Temple and Schur bounds for Mn₄ as an open chain of 4

Sites 1, 4 are Mn³⁺ (s = 2); sites 2, 3 are Mn⁴⁺ (s = 3/2). H = Σ J Sᵢ·Sⱼ over 3 bonds (model values, cm⁻¹):
J = 36 on 3–4
J = 35 on 1–2
J = 34 on 2–3
Bound E(S), the lowest energy of total spin S, and find the ground state's spin.

Bounds are rounded outwards (lower ones down, upper ones up), and the squared elements w and the terms of Schur's sum are rounded up. Errors and differences come from the printed numbers.

With S(…) summing spins, H is H₀ = 35 S₁·S₂ + 36 S₃·S₄ plus V = 34 S₂·S₃. If S(1,2) and S(3,4) have spins a and b, H₀ has Kambe's levels ε = 17.5 a(a+1) + 18 b(b+1) − 346.125. Also 34 S₂·S₃ ≥ −34×(3/2)×(3/2 + 1) = −127.5.

By Weyl, a sector's nth level is at least its nth ε − 127.5; ρ is this bound for n = 2. Its first Kambe state has ⟨H⟩ = η ≥ E, where each bond of V adds J × projection factors × the dot product of the groups it joins. V's squared elements w to other states follow from 6j symbols, and only nonzero ones are listed. Temple gives E ≥ η − Σw/(ρ − η) if η < ρ. The Schur complement gives E ≥ L if L < ρ and Σ w/(ε − 127.5 − L) ≤ η − L.

S = 0, 4 multiplets: (a, b) = (1/2, 1/2) at ε = −319.5, (3/2, 3/2) at −213, (5/2, 5/2) at −35.5, (7/2, 7/2) at 213.
  η = −319.5 + 34×(−1)×(−1)×(−3/4) = −345, and ρ = −340.5.
  To (3/2, 3/2) at −213: w = 34²×9/2 = 5202
  Temple: E ≥ −345 − 5202/4.5 ≥ −1501.0, worse than Weyl's −447.
  Schur: L = −415 works, as 5202/74.5 ≤ 69.83 ≤ 70.

S = 1, 10 multiplets: (a, b) = (1/2, 1/2) at ε = −319.5, (3/2, 1/2) at −267, (1/2, 3/2) at −265.5, (3/2, 3/2) at −213, …
  η = −319.5 + 34×(−1)×(−1)×(1/4) = −311, and ρ = −394.5.
  To (3/2, 1/2) at −267: w = 34²×1 = 1156
  To (1/2, 3/2) at −265.5: w = 34²×1 = 1156
  To (3/2, 3/2) at −213: w = 34²×5/2 = 2890
  Temple fails, as η ≥ ρ.
  Schur: L = −423.6 works, as 1156/29.1 + 1156/30.6 + 2890/83.1 ≤ 39.73 + 37.78 + 34.78 = 112.29 ≤ 112.6.

S = 2, 13 multiplets: (a, b) = (3/2, 1/2) at ε = −267, (1/2, 3/2) at −265.5, (3/2, 3/2) at −213, (5/2, 1/2) at −179.5, …
  η = −267 + 34×(1/5)×(−1)×(3/4) = −272.1, and ρ = −393.
  To (1/2, 3/2) at −265.5: w = 34²×9/4 = 2601
  To (3/2, 3/2) at −213: w = 34²×9/50 = 208.08
  To (5/2, 1/2) at −179.5: w = 34²×21/25 = 971.04
  To (5/2, 3/2) at −125.5: w = 34²×147/100 < 1700
  Temple fails, as η ≥ ρ.
  Schur: L = −414.7 works, as 2601/21.7 + 208.08/74.2 + 971.04/107.7 + 1700/161.7 ≤ 119.87 + 2.81 + 9.02 + 10.52 = 142.22 ≤ 142.6. Weyl's −394.5 is better.

S = 3, 13 multiplets: (a, b) = (3/2, 3/2) at ε = −213, (5/2, 1/2) at −179.5, (1/2, 5/2) at −175.5, (5/2, 3/2) at −125.5, …
  η = −213 + 34×(1/5)×(1/5)×(9/4) = −209.94, and ρ = −307.
  To (5/2, 1/2) at −179.5: w = 34²×21/10 = 2427.6
  To (1/2, 5/2) at −175.5: w = 34²×21/10 = 2427.6
  To (5/2, 3/2) at −125.5: w = 34²×84/625 < 155.4
  To (3/2, 5/2) at −123: w = 34²×84/625 < 155.4
  To (5/2, 5/2) at −35.5: w = 34²×441/625 < 815.7
  Temple fails, as η ≥ ρ.
  Schur: L = −343.7 works, as 2427.6/36.7 + 2427.6/40.7 + 155.4/90.7 + 155.4/93.2 + 815.7/180.7 ≤ 66.15 + 59.65 + 1.72 + 1.67 + 4.52 = 133.71 ≤ 133.76. Weyl's −340.5 is better.

Diagonalization certifies −379.628 ≤ E(0) ≤ −379.627. Errors from that upper end, relative to η − E ≈ −345 + 379.627 = 34.627, with Schur and Ritz keeping the lowest Kambe states exactly:
  Weyl: ≥ −447 (195%)
  Temple: ≥ −1501.0 (3238%)
  1 state: ≥ −415 (102%), ≤ −345 (100%)
  2 states: ≥ −380.46 (2.4%), ≤ −377.6 (5.9%)
  3 states: ≥ −379.629 (<0.01%), ≤ −379.611 (0.046%)
Second-order perturbation theory, −345 − 5202/106.5 ≈ −393.8, is too low by 41% of η − E.

For other spins Weyl gives E(4) ≥ −253 from (5/2, 3/2), E(5) ≥ −163 from (5/2, 5/2), E(6) ≥ −40.5 from (7/2, 5/2), and no less for the rest. That leaves S = 0, 1 and 2 open. With every sector diagonalized, E(0) ≤ −379.627 and any other spin has E ≥ −368.57, so 0 is lowest, by at least 11.057 cm⁻¹.